A Delsarte–Yudin test of orthogonal simplices with 2, 3 and 4 vertices as a ground state of 1/r⁶ on S⁵

N = 9 classical particles lie on the unit sphere in ℝ⁶, and r is the chord between two. The energy E sums 1/r⁶ over all 36 pairs, and E₀ is its minimum. The candidate is the vertices of regular simplices of 2, 3 and 4 points, centred at 0 in mutually orthogonal subspaces.

Bounds are rounded outwards (lower ones down, upper ones up). Unlike other decimals, differences from a bound (also as percentages) use its printed value, and shares of the slack are rounded so that they add up.

The simplices contain 1 pair with inner product −1, 3 pairs with inner product −1/2 and 6 pairs with inner product −1/3, and the other 26 pairs are orthogonal.

With t = x·y = 1 − r²/2, a pair has f(t) = 1/(2 − 2t)³. The zonal polynomials of S⁵ are P₁ = t, P₂ = (6t² − 1)/5, P₃ = (8t³ − 3t)/5, … Decimals are calculated from unrounded values, and then rounded.
t | partners n (mean) | f | P₂ | P₃
−1 | 2/9 | 1/64 | 1 | −1
−1/2 | 2/3 | 1/27 | 1/10 | 1/10
−1/3 | 4/3 | 27/512 | −1/15 | 19/135
0 | 52/9 | 1/8 | −1/5 | 0
So E/N = ½ Σ n f = 8509/20736. The candidate's structure factors S_k = 1 + Σ n P_k are S₁ = 0, S₂ = 2/45, S₃ = 418/405, so it's a 1-design. Any configuration's S_k are sums of squares, and for h = Σ c_k P_k,
2E/N = 9c₀ − h(1) + Σ n (f − h) + Σ_(k≥1) c_k S_k.
A bound needs h ≤ f and c₁, c₂, … ≥ 0.

Interpolating f at its own −1, −1/2, −1/2, −1/3, −1/3, 0, 0 gives Newton coefficients 1/64, 37/864, 1/16, 67/768, 107/1024, 529/3072, 785/3072, and h = 0.33461 + (141307/147456) P₁ + (585145/442368) P₂ + (56525/49152) P₃ + 0.66763 P₄ + (55069/221184) P₅ + (785/16384) P₆. It proves E₀/N ≥ −0.860, and misses the candidate by (c₂S₂ + c₃S₃ + c₄S₄ + c₅S₅ + c₆S₆)/2 ≈ 1.27.

In an ideal 2-design, the 8 partners would have Σt = −1, Σt² = 1/2. Radau quadrature puts them at −1 and the root of 14t + 1, with weights 0.46, 7.54. The divided differences of f at −1, −1/14, −1/14 are
order 0: 1/64, 343/3375, 343/3375
order 1: 10003/108000, 4802/16875
order 2: 55811/270000
Newton's products expand as
t + 1 = 1 + P₁
(t + 1)(t + 1/14) = 5/21 + (15/14) P₁ + (5/6) P₂
So h = 20407/129600 + (16961/54000) P₁ + (55811/324000) P₂. The slack f − h = (49/270000)(t + 1)(t + 1/14)²(2149 − 2988t + 1139t²)/(1 − t)³ is nonnegative on [−1, 1). Hence E₀/N ≥ (9c₀ − h(1))/2 = (9 × 20407/129600 − 139063/216000)/2, and
0.3866 ≤ E₀/N ≤ 0.4104.

These bounds differ by 0.0238, which is 5.8% of the upper bound. Of the slack, 27.3% comes from t = −1/2, 32.2% from t = −1/3, 24.3% from t = 0 and 16.2% from S₂. The candidate is not a ground state: numerical descent reaches a verified E/N ≤ 0.4080, which is below the candidate's E/N by 0.00235, or 9.9% of the gap. So 0.3866 ≤ E₀/N ≤ 0.4080.

Lower degrees give 0.351 (degree 1, contacts at −0.125).